The 2pσ level of AlHe¹⁴⁺ at R = 1.5 bohr

An electron in ℝ³ has H = −½Δ − 13/r_A − 2/r_B in atomic units, with A and B fixed 1.5 apart. In ξ = (r_A+r_B)/1.5 and η = (r_B−r_A)/1.5, 2pσ has axial angular momentum m = 0, no node in ξ and one node in η. We enclose the 2pσ eigenvalue E.

Bounds are rounded outwards (lower ones down, upper ones up). Gaps and percentages come from the printed numbers, unless stated otherwise.

At R = 0 the level is the 2p state of charge 15, at −225/8. 1sσ and 2pσ never cross, so at large R they end at −169/2 (n = 1 on A) and −169/8 (n = 2 on A), 2pσ with parabolic numbers n₁ = 0, n₂ = 1. The multipole series −169/8 − 2/R − 6/(13R²) − 12/(169R³) estimates −22.6845, without proof.

With E = −(8/9)p², 2r_Ar_B(H−E) splits into
X = −∂(ξ²−1)∂ + p²(ξ²−1) − 22.5ξ on ξ > 1 and Y = −∂(1−η²)∂ + p²(1−η²) − 16.5η on |η| < 1.
Let α be X's lowest eigenvalue, and β Y's second. Both grow with p, and they cancel at the p of 2pσ. So any p and λ with α ≥ λ ≥ −β prove E ≥ −(8/9)p², and the reverse inequalities prove the reverse.

For a lower bound take p = 5.07 and λ = −13.7, and put ν = 22.5/2p = 375/169 and x = 10.14(ξ−1). Expand in Laguerre functions, f = e^(−x/2) Σ cₖLₖ(x). X is the diagonal 20.28(k+1/2) − ν(ν−1) − 22.5, plus D†D with D = x d/dx + x/2 − 206/169. D†D is a sum of squares that link neighbouring k. Dropping the squares that reach k ≥ 2 can only lower X + 13.7. It leaves a diagonal tail ≥ 39.1 and this form, exact in the proof and rounded here:
−1.365c₀² + 18.92c₁² + (1.219c₀ + c₁)².
Gaussian elimination, here and below on the exact form, gives the pivots 0.121 (c₀), 7.64 (c₁). Each negative one counts an eigenvalue under λ, and with no negative pivot, α ≥ −13.7.

On series Σ (2l+1)uₗPₗ(η) of Legendre polynomials, Y − 13.7 has the form Σ [(2l+1)(l²+l−30.2)uₗ² + 16.5(l+1)(uₗ−uₗ₊₁)² + 25.7049(l+1)(l+2)(uₗ−uₗ₊₂)²/(2l+3)]. Dropping the squares that reach l ≥ 9 leaves a tail ≥ 59.8 and this symmetric 9×9 band matrix:
l | diagonal | to l+1 | to l+2 | pivot
0 | 3.437 | −16.5 | −17.14 | 3.44
1 | −4.254 | −33 | −30.85 | −83.5
2 | 22.70 | −49.5 | −44.07 | 96.4
3 | 76.07 | −66 | −57.12 | 87.0
4 | 170.9 | −82.5 | −70.10 | 95.8
5 | 319.5 | −99 | −83.05 | 111
6 | 534.0 | −115.5 | −95.96 | 148
7 | 717.5 | −132 | – | 202
8 | 938.6 | – | – | 431
With one negative pivot, β ≥ 13.7 and E ≥ −(8/9)(5.07)² ≥ −22.85.

For an upper bound keep every square, but set the coefficients with k ≥ 2 or l ≥ 9 to zero, which can only raise α and β. At p = 5.04, λ = −13.7 and ν = 125/56, X + 13.7 gives
−1.470c₀² + 18.69c₁² + (1.232c₀ + c₁)² + (0.2321c₁)²,
which is about −0.11 at (c₀, c₁) = (10, −1), so α < −13.7. Y − 13.7 gives Σ [(2l+1)(l²+l−30.2)uₗ² + 16.5(l+1)(uₗ−uₗ₊₁)² + 25.4016(l+1)(l+2)(uₗ−uₗ₊₂)²/(2l+3)]:
l | diagonal | to l+1 | to l+2 | pivot
0 | 3.234 | −16.5 | −16.93 | 3.23
1 | −4.618 | −33 | −30.48 | −88.8
2 | 21.98 | −49.5 | −43.55 | 93.8
3 | 75.03 | −66 | −56.45 | 84.7
4 | 169.5 | −82.5 | −69.28 | 91.6
5 | 317.8 | −99 | −82.07 | 98.2
6 | 532.0 | −115.5 | −94.83 | 85.5
7 | 824.1 | −132 | – | −161
8 | 1206 | – | – | 2318
With 2 negative pivots, β < 13.7 and E < −22.57.

Keeping N Laguerre and L Legendre terms, and tuning p, gives these bounds on E. The spreads are the distances between the two bounds on α, and on β, at the true p.
N | L | α spread | β spread | lower | upper | gap/(−E) | time
0 | 0 | – | – | −301 | none | – | 5 ms
2 | 3 | 0.0002 | 28 | −161 | −13 | 652% | 7 ms
2 | 5 | 0.0002 | 7 | −28.5 | −19.9 | 38% | 8 ms
2 | 7 | 0.0002 | 1 | −24.5 | −22.4 | 9.3% | 7 ms
2 | 9 | 0.0002 | 0.04 | −22.739 | −22.686 | 0.23% | 8 ms
2 | 11 | 0.0002 | 0.0004 | −22.69181 | −22.69106 | 0.0033% | 8 ms
3 | 13 | 2×10⁻⁷ | 2×10⁻⁶ | −22.6911208 | −22.6911183 | 1.1×10⁻⁵% | 10 ms
4 | 15 | 1×10⁻⁹ | 3×10⁻⁹ | −22.6911184884 | −22.6911184824 | 2.6×10⁻⁸% | 9 ms
The first row, with no squares, solves 2p + 11.25/p − 126.5625/p² = 37. With long cuts but one whole group of squares omitted, the bound is −122 without p²(1−η²) (438% too low), −89.6 without 16.5(1−η) (295% too low) and −24.3 without D†D (7.1% too low). The estimate −22.6845 was 0.029% too high.

Uncertified, the eigenfunctions of X and Y for 2pσ have ⟨ξ⟩ = 1.112, ⟨ξ²⟩ = 1.249, ⟨η⟩ = 0.677 and ⟨η²⟩ = 0.510. So ⟨1/r_A⟩ = (4/3)(1.112 + 0.677)/(1.249 − 0.510) = 3.23, ⟨1/r_B⟩ = (4/3)(1.112 − 0.677)/(1.249 − 0.510) = 0.785. Their unrounded values give ⟨−½Δ⟩ = 20.9 and, by the virial theorem, dE/dR = 1.2.

Changing the number of ξ nodes from 0, cuts that reach a gap of 0.01% before rounding give:
level | ξ, η nodes | p | N | L | E
2pσ | 0, 1 | 5.1 | 2 | 11 | [−22.692, −22.691]
3pσ | 1, 1 | 3.5 | 3 | 10 | [−10.629, −10.628]
4pσ | 2, 1 | 2.6 | 5 | 9 | [−6.1960, −6.1958]
5pσ | 3, 1 | 2.1 | 6 | 8 | [−4.0605, −4.0601]
6pσ | 4, 1 | 1.8 | 8 | 8 | [−2.8663, −2.8662]
Written as −225/(2(n−δ)²), their midpoints have the quantum defects δ ≈ −0.227, −0.253, −0.261, −0.264 and −0.265.